Width of the third band of the optical superlattice 0.5 cos 2x − 1.5 cos 4x

An atom on the infinite line has H = −d²/dx² + V with V = 0.5 cos 2x − 1.5 cos 4x, of period π, in recoil units. Bound the width of band 3, counting the lowest as 1.

Bounds are rounded outwards (lower ones down, upper ones up). Percentages, and bounds on the width for this V, come from the printed numbers.

V is even, so by Floquet theory gap n lies between the levels aₙ and bₙ that grow out of cos nx and sin nx. Band 3 runs from max(a₂, b₂) to min(a₃, b₃), and bounding all four as below shows that these are b₂ and a₃. Adding the amplitudes gives V ≥ v = −2.

b₂ is the lowest level among sin 2x, sin 4x, sin 6x, …, where
V sin 2x = 0.75 sin 2x + 0.25 sin 4x − 0.75 sin 6x
V sin 4x = 0.25 sin 2x + 0.25 sin 6x − 0.75 sin 8x
V sin 6x = −0.75 sin 2x + 0.25 sin 4x + 0.25 sin 8x − 0.75 sin 10x
Twice the mean of f(H − E)g, for f and g up to sin 6x, is the matrix

  [4.75 − E, 0.25, −0.75]
  [0.25, 16 − E, 0.25]
  [−0.75, 0.25, 36 − E]

At E = 4.727 its pivots in Gaussian elimination (exact in sign) are 0.0230, 8.56 and −1.44. As one is negative, min–max gives b₂ < 4.727. On the omitted waves H − E ≥ q² + v − E, where q ≥ 8 is the wave number. So the Schur complement is at least the matrix minus Σ uuᵀ/(q² + v − E), with u each wave's column of couplings. For the lower bound take E = 4.726:

omitted | u | denominator
sin 8x | (0, −0.75, 0.25) | 64 − 2 − 4.726 = 57.274
sin 10x | (0, 0, −0.75) | 100 − 2 − 4.726 = 93.274

The entries that change are
(2, 2): 11.274 − 0.5625/57.274 ≈ 11.2642
(2, 3): 0.25 + 0.1875/57.274 ≈ 0.2533
(3, 3): 31.274 − 0.0625/57.274 − 0.5625/93.274 ≈ 31.2669

The pivots become 0.0240, 8.66 and 0.317. As none is negative, b₂ ≥ 4.726.

a₃ is the second level among cos x, cos 3x, cos 5x, …, where
V cos x = 0.25 cos x − 0.5 cos 3x − 0.75 cos 5x
V cos 3x = −0.5 cos x + 0.25 cos 5x − 0.75 cos 7x
V cos 5x = −0.75 cos x + 0.25 cos 3x + 0.25 cos 7x − 0.75 cos 9x
Up to cos 5x the matrix is

  [1.25 − E, −0.5, −0.75]
  [−0.5, 9 − E, 0.25]
  [−0.75, 0.25, 25 − E]

At E = 9.027 its pivots are −7.78, 0.00515 and −1.24. As two are negative, a₃ < 9.027. For the lower bound take E = 9.011:

omitted | u | denominator
cos 7x | (0, −0.75, 0.25) | 49 − 2 − 9.011 = 37.989
cos 9x | (0, 0, −0.75) | 81 − 2 − 9.011 = 69.989

The entries that change are
(2, 2): −0.011 − 0.5625/37.989 ≈ −0.025807
(2, 3): 0.25 + 0.1875/37.989 ≈ 0.254936
(3, 3): 15.989 − 0.0625/37.989 − 0.5625/69.989 ≈ 15.979318

The pivots become −7.76, 0.00641 and 1.69. As only one is negative, a₃ ≥ 9.011.

So 4.284 ≤ a₃ − b₂ ≤ 4.301. With other numbers of waves in each sector:

waves | b₂ | a₃ | uncertainty/width | time
2 | [4.724, 4.745] | [9.011, 9.033] | 1.0% | 2 ms
3 | [4.726186, 4.726200] | [9.011, 9.027] | 0.37% | 3 ms
4 | [4.7261872, 4.7261908] | [9.0124155, 9.0124225] | 0.00025% | 2 ms

The width therefore lies in [4.2862247, 4.2862353], about 86% of the free value 9 − 4. Against a₃ ≈ 9.012416 (from a more precise calculation), the upper bound from three waves, 9.026606, is 0.014190 too high and the lower one, 9.011673, is 0.000743 too low. Using the smallest denominator throughout would leave it 0.000746 too low. Aronszajn's projection of V − v on the same waves leaves it 0.000609 too low.

A band's Wannier function is centred on x = 0 if its two edges have the same parity, and on π/2 otherwise (Kohn, Zak). Certified with up to 24 waves, and rounded outwards:

band | bottom | top | centre
1 | a₀ ≥ −0.1110 | b₁ ≤ 0.6058 | π/2
2 | a₁ ≥ 1.1952 | a₂ ≤ 3.2696 | 0
3 | b₂ ≥ 4.7261 | a₃ ≤ 9.0125 | π/2
4 | b₃ ≥ 9.1038 | b₄ ≤ 15.9911 | 0
5 | a₄ ≥ 16.0594 | b₅ ≤ 25.0137 | π/2

Changing one amplitude:

amplitude of cos 4x | width of band 3
1.5 | [4.26, 4.27]
0 | [4.97, 4.98]
−0.75 | [4.62, 4.63]
−1.5 | [4.28, 4.29]
−3 | [3.70, 3.71]
−4.5 | [3.25, 3.26]